A sum of squares for the Hubbard model on a trigonal bipyramid

The operator cᵢσ removes an electron of spin σ, with nᵢσ = c†ᵢσcᵢσ and nᵢ = nᵢ↑ + nᵢ↓. Summing over both spins, over all sites and over the bonds 1–2, 1–3, 1–4, 1–5, 2–3, 2–4, 2–5, 3–4, 3–5, H = −Σ t(c†ᵢσcⱼσ + h.c.) + Σ U nᵢ↑nᵢ↓. There are N particles. Enclose the lowest eigenvalue E₀ for
  t = 1 on 1–2, 1–3, 2–3 and −1 elsewhere; U = −2; N = 2

Bounds are rounded outwards (lower ones down, upper ones up). Unless stated otherwise, percentages come from the rounded numbers as printed.

The aim is to write the energy as a constant plus squares A†A, whose means cannot be negative. H is unchanged by complex conjugation, ↑ ↔ ↓ and the site permutations (1 2 3), (1 2) and (4 5). Average the ground state over the group that these generate, and write ≃ between operators that then have equal means. Then H ≃ −12c†₁↑c₂↑ + 24c†₁↑c₄↑ − 6n₁↑n₁↓ − 4n₄↑n₄↓. Take
  A₁ = 7n₁↑ − 4n₂↑ + 2n₂↓ − 8c†₁↑c₂↑ + 4c†₂↑c₁↑ + c†₂↓c₃↓ − c†₃↓c₂↓ − n₂↑n₂↓
    A₁†A₁ = 65n₁↑ + 80n₂↑ + 5n₂↓ + n₃↓ − 136n₁↑n₂↑ + 28n₁↑n₂↓ − 11n₂↑n₂↓ − 2n₂↓n₃↓ − 14n₁↑n₂↑n₂↓ − (72c†₁↑c₂↑ − 2c†₂↓c₃↓ + n₂↑c†₂↓c₃↓ + 12n₂↓c†₁↑c₂↑ − 12c†₁↑c†₂↓c₃↓c₂↑ + 12c†₁↑c†₃↓c₂↓c₂↑ + h.c.) ≃ 151n₁↑ − 140c†₁↑c₂↑ − 11n₁↑n₁↓ − 138n₁↑n₂↑ + 28n₁↑n₂↓ − 26n₁↑c†₁↓c₂↓ − 24c†₁↑c†₁↓c₃↓c₂↑ − 24c†₁↑c†₂↓c₃↑c₁↓ − 14n₁↑n₁↓n₂↑
  A₂ = 8n₄↑ + 6c†₄↑c₃↑ + c†₄↓c₃↓ − n₄↑n₄↓
    A₂†A₂ = 36n₃↑ + n₃↓ + 64n₄↑ − 36n₃↑n₄↑ − n₃↓n₄↓ − 15n₄↑n₄↓ + (48c†₃↑c₄↑ + 7n₄↑c†₃↓c₄↓ − 6n₄↓c†₃↑c₄↑ − 6c†₃↑c†₄↓c₄↑c₃↓ + h.c.) ≃ 37n₁↑ + 64n₄↑ + 96c†₁↑c₄↑ − 37n₁↑n₄↑ − 15n₄↑n₄↓ + 2n₄↑c†₁↓c₄↓ − 12c†₁↑c†₄↓c₄↑c₁↓
  A₃ = c†₂↑c₁↓ + 2c†₂↑c₃↓ − 3c†₃↑c₁↓ + 7c†₃↑c₃↓ + 2c†₄↑c₄↓ (a G condition, as squares of one-body operators are called)
    A₃†A₃ = 10n₁↓ + 53n₃↓ + 4n₄↓ − n₁↓n₂↑ − 9n₁↓n₃↑ − 4n₂↑n₃↓ − 49n₃↑n₃↓ − 4n₄↑n₄↓ − (19c†₁↓c₃↓ − 3n₁↓c†₂↑c₃↑ + 2n₂↑c†₁↓c₃↓ − 21n₃↑c†₁↓c₃↓ + 14n₃↓c†₂↑c₃↑ + 6c†₁↓c†₂↑c₃↓c₃↑ − 7c†₁↓c†₃↑c₃↓c₂↑ − 2c†₁↓c†₄↑c₄↓c₂↑ + 6c†₁↓c†₄↑c₄↓c₃↑ − 4c†₂↑c†₄↓c₄↑c₃↓ − 14c†₃↑c†₄↓c₄↑c₃↓ + h.c.) ≃ 63n₁↑ + 4n₄↑ − 38c†₁↑c₂↑ − 49n₁↑n₁↓ − 14n₁↑n₂↓ − 4n₄↑n₄↓ + 14n₁↑c†₁↓c₂↓ + 2n₁↑c†₂↓c₃↓ + 12c†₁↑c†₁↓c₃↓c₂↑ + 14c†₁↑c†₂↓c₃↑c₁↓ + 28c†₁↑c†₄↓c₄↑c₁↓
  (Σn − 2) ≃ −2 + 6n₁↑ + 4n₄↑, whose mean is 0
Let W = 2A₁†A₁ + 9A₂†A₂ + 4A₃†A₃ − 148(Σn − 2), and compare it with the energy term by term:
operator | coefficient in W | in 36H
c†₁↑c₂↑ | 2·(−140) + 4·(−38) = −432 | −432
c†₁↑c₄↑ | 9·96 = 864 | 864
n₁↑n₁↓ | 2·(−11) + 4·(−49) = −218 | −216
n₄↑n₄↓ | 9·(−15) + 4·(−4) = −151 | −144
n₁↑ | 2·151 + 9·37 + 4·63 − 148·6 = −1 | 0
n₁↑n₂↑ | 2·(−138) = −276 | 0
n₁↑n₂↓ | 2·28 + 4·(−14) = 0 | 0
n₁↑n₁↓n₂↑ | 2·(−14) = −28 | 0
n₁↑c†₁↓c₂↓ | 2·(−26) + 4·14 = 4 | 0
c†₁↑c†₁↓c₃↓c₂↑ | 2·(−24) + 4·12 = 0 | 0
c†₁↑c†₂↓c₃↑c₁↓ | 2·(−24) + 4·14 = 8 | 0
n₄↑ | 9·64 + 4·4 − 148·4 = 0 | 0
n₄↑c†₁↓c₄↓ | 9·2 = 18 | 0
n₁↑n₄↑ | 9·(−37) = −333 | 0
c†₁↑c†₄↓c₄↑c₁↓ | 9·(−12) + 4·28 = 4 | 0
n₁↑c†₂↓c₃↓ | 4·2 = 8 | 0
1 | −148·(−2) = 296 | 0
So 36H ≃ W − 296 + n₁↑ + 2n₁↑n₁↓ + 276n₁↑n₂↑ + 333n₁↑n₄↑ + 7n₄↑n₄↓ − 4n₁↑c†₁↓c₂↓ − 8n₁↑c†₂↓c₃↓ − 18n₄↑c†₁↓c₄↓ − 8c†₁↑c†₂↓c₃↑c₁↓ − 4c†₁↑c†₄↓c₄↑c₁↓ + 28n₁↑n₁↓n₂↑. As ⟨W⟩ ≥ 0 and products of n's have means in [0, 1] and the other terms in [−½, ½], E₀ ≥ (−296 − 2 − 4 − 9 − 4 − 2)/36 = −317/36 ≥ −8.8056.

For an upper bound, fill the orbital (4, 4, 4, −3, −3) with both spins. Then γᵢⱼ = ⟨c†ᵢcⱼ⟩ for one spin is the sum of vᵢvⱼ/|v|² over the orbitals v, so γ₁₁ = γ₂₂ = γ₃₃ = γ₁₂ = γ₁₃ = γ₂₃ = 8/33, γ₄₄ = γ₅₅ = 3/22, γ₁₄ = γ₁₅ = γ₂₄ = γ₂₅ = γ₃₄ = γ₃₅ = −2/11. By Wick's theorem, ⟨nᵢnⱼ⟩ = γᵢᵢγⱼⱼ − γᵢⱼ², without the last term for opposite spins, so ⟨n₁↑n₁↓⟩ = ⟨n₂↑n₂↓⟩ = ⟨n₃↑n₃↓⟩ = 64/1089, ⟨n₄↑n₄↓⟩ = ⟨n₅↑n₅↓⟩ = 9/484. This gives −12·(8/33) + 24·(−2/11) = −80/11 from the hopping and −6·(64/1089) − 4·(9/484) = −155/363 from the interaction. So ⟨H⟩ = −2795/363 ≤ −7.6997.

Hence −8.8056 ≤ E₀ ≤ −7.6997, a gap of 15% of the energy that the trial state gains by hopping (7.273). Numerically (uncertified) E₀ ≈ −7.7871, so the lower bound has 92% of the slack. Of the unrounded lower bound's slack in the ground state, in shares rounded to add up, the squares in turn hold 9%, 7%, 24%, and the leftover terms 60%.